Ground-state conditions on ⟨Z⟩ for the mixed-field Ising antiferromagnet on the bond-decorated PtS net, J = (1, 1), g = 2.5, h = 1.2

Spins 1/2 with Pauli matrices X, Y, Z sit on the infinite PtS net with an extra site on every bond. Its 3D cell has twelve sites (A1, A2, B1, B2, C1 to C8), and C3(0,1,0) is C3 shifted by (0,1,0) cells. Each cell's 16 bonds form two symmetry classes:
class 1, J₁ = 1: A1–C1, A1–C2, A1–C3(0,1,0), A1–C7, A2–C4, A2–C5, A2–C6, A2–C8 (making four-arm stars)
class 2, J₂ = 1: B1–C1, B1–C3, B1–C4, B1–C5(−1,0,0), B2–C2(0,0,−1), B2–C6(−1,0,0), B2–C7(0,−1,−1), B2–C8 (making four-arm stars)
H = Σ J ZᵢZⱼ − h Σ Xᵢ − g Σ Zᵢ counts each bond once, with g = 2.5 and h = 1.2. Bound m(C), the mean of ⟨Z⟩ over the C sites, from both sides, for every periodic state that has the least energy per site, e.

Bounds and ranges are rounded outwards (lower ends down, upper ends up). Widths and percentages come from the printed numbers.

Let z₁, z₂ be the means of ⟨ZZ⟩ over each class, x(A), x(B), x(C) those of ⟨X⟩ over each letter's sites and m(A), m(B), m(C) those of ⟨Z⟩ over each letter's sites. Then e = (2/3)z₁ + (2/3)z₂ − 0.2 x(A) − 0.2 x(B) − 0.8 x(C) − (5/12)m(A) − (5/12)m(B) − (5/3)m(C). A ground state is stationary, ⟨[H, O]⟩ = 0 for any local O. It is also stable, ⟨P†[H, P]⟩ ≥ 0, as no local operator P can lower its energy (Bratteli–Kishimoto–Robinson). Both conditions are linear in the state, so they survive averaging over symmetries.

Call C1 site 0 and its neighbours A1, B1 sites 1 to 2. Then
  [H, Z₀]/2i = 1.2 Y₀
  [H, Y₀]/2i = 2.5 X₀ − 1.2 Z₀ − X₀Z₁ − X₀Z₂
For P = aZ₀ + ibY₀, stability reads a²(1.2 x(C)) + 2ab(1.2) + b²(2.5 m(C) + 1.2 x(C) − z₁ − z₂) ≥ 0 for all real a and b. In particular a = ±b gives 2.4 x(C) + 2.5 m(C) − z₁ − z₂ + 2.4 ≥ 0 and 2.4 x(C) + 2.5 m(C) − z₁ − z₂ − 2.4 ≥ 0.
Stationarity of Y₀Z₁, with equivalent strings merged, is
  −x(C) + 2.5 ⟨X₀Z₁⟩ + 1.2 ⟨Y₀Y₁⟩ − 1.2 z₁ − ⟨X₀Z₁Z₂⟩ = 0.

Any state bounds e from above. These repeat a unit along the given cell vectors, perhaps with commuting or disjoint gates on top, so that interval arithmetic can evaluate them on the infinite lattice.
optimized unit | repeated by | e ≤
twelve unentangled spins | (1,0,0) (0,1,0) (0,0,1) | −2.4236
twelve spins with 16 commuting gates exp(−iθSᶻSᶻ), one a bond, in local axes | (1,0,0) (0,1,0) (0,0,1) | −2.4296
one 13-site and one 11-site cluster | (1,1,0) (1,−1,0) (0,0,1) | −2.4282
one 13-site and one 11-site cluster joined by four 4-site, one 3-site and one 2-site gate | (1,1,0) (1,−1,0) (0,0,1) | −2.4300

The matrix ⟨P†Q⟩ over any list of operators is positive semidefinite in every state. A ground state averaged over symmetries keeps its energy, so entries can be equated under translations and 16 point operations, and many vanish or coincide by spin symmetries and time reversal. Optimizing over the remaining entries, or moments, is a semidefinite program, whose dual certificate is verified in interval arithmetic. Lists are centred on A1, B1 and C1, with 1 included, and reach is the sum of an operator's sites' distances from the centre, in bonds. This positivity uses X, Y, Z to reach 2 (27+27+27); H's own bond strings to reach 3 (8+8+8); other Pauli strings on bonds to reach 1 (32+32+16); products of spins two steps apart to reach 2 (90+90+63). Stability uses X, Y, Z to reach 1 (15+15+9); bond strings to reach 1 (36+36+18). The equations come from those short products O of two listed operators whose commutator needs no new moment. Each row minimizes and maximizes m(C), and also e where no trial energy is assumed.
row | constraints | moments | equations | m(C) | width, of the possible 2 | e | seconds for m(C)
1 | positivity, and e at most the unentangled state's | 1193 | 0 | 0.919 to 0.971 | 2.6% | ≥ −2.4302 | 3
2 | positivity, and e at most the best trial state's | 1193 | 0 | 0.945 to 0.953 | 0.40% | ≥ −2.4302 | 4
3 | positivity and stationarity, with no trial state | 1193 | 99 | −0.966 to 0.950 | 96% | −2.4302 to 3.9758 | 2
4 | row 3, and stability for P on one site | 1193 | 99 | 0.930 to 0.950 | 1.0% | −2.4301 to −2.4072 | 4
5 | row 3, and stability for sums of one-site operators | 1193 | 99 | 0.945 to 0.950 | 0.25% | −2.4301 to −2.4263 | 5
6 | row 5, with bond strings in those sums | 1193 | 99 | 0.948 to 0.950 | 0.10% | −2.4301 to −2.4300 | 6
7 | row 6 without stationarity | 1193 | 0 | 0.948 to 0.950 | 0.10% | −2.4302 to −2.4300 | 4
8 | row 6, and e at most the best trial state's | 1193 | 99 | 0.948 to 0.950 | 0.10% | ≥ −2.4301 | 4
9 | row 8 with longer lists | 3454 | 302 | 0.948 to 0.950* | 0.10% | ≥ −2.4301 | 88

A * marks a valid bound from a solve that stopped short. A row inherits any bound of a row whose constraints it includes, where that is tighter than its own solve gave. Row 9 takes X, Y, Z to reach 3 (63+63+45); three-spin products to reach 2 (162+162+27) for positivity and X, Y, Z to reach 2 (27+27+27) for stability. The trial energy alone (row 2) leaves a window of 0.008, stability and stationarity alone (row 6) leave 0.002, and together (row 8) they leave 0.002.

The rows' certificates aren't printed. Row 4 gives the best lower bound on e, and a trial state the best upper one. So −2.4301 ≤ e ≤ −2.4300. Diagonalizing 12 sites with periods (1,0,0) (0,1,0) (0,0,1) gives an uncertified −2.4302, which the lower bound rules out for the infinite lattice.
The result is 0.948 ≤ m(C) ≤ 0.950, from row 6. The unentangled state has 0.958, which is ruled out, and the best trial state has 0.949. Row 8 also bounds other symmetry-averaged means:
mean | proved range
z₁ | −0.692 to −0.691
z₂ | −0.692 to −0.691
x(A) | 0.691 to 0.692
ZZ on A1–B1 (2 steps apart) | 0.514 to 0.516
ZZ on A1–C3 (3 steps apart) | −0.681 to −0.677
ZZ on A1–C4 (3 steps apart) | −0.680 to −0.677

At other fields, row 6 needs no trial state to give:
h | m(C) | e | width of e's range, relative to its lower end
0.45 | 0.994 to 0.995 | −2.2041 to −2.2040 | 0.0045%
0.7 | 0.986 to 0.987 | −2.2570 to −2.2569 | 0.0044%
0.95 | 0.971 to 0.972 | −2.3324 to −2.3323 | 0.0043%
1.45 | 0.916 to 0.917 | −2.5497 to −2.5494 | 0.012%
1.7 | 0.872 to 0.875 | −2.6901 to −2.6896 | 0.019%
2.2 | 0.761 to 0.765 | −3.0255 to −3.0246 | 0.030%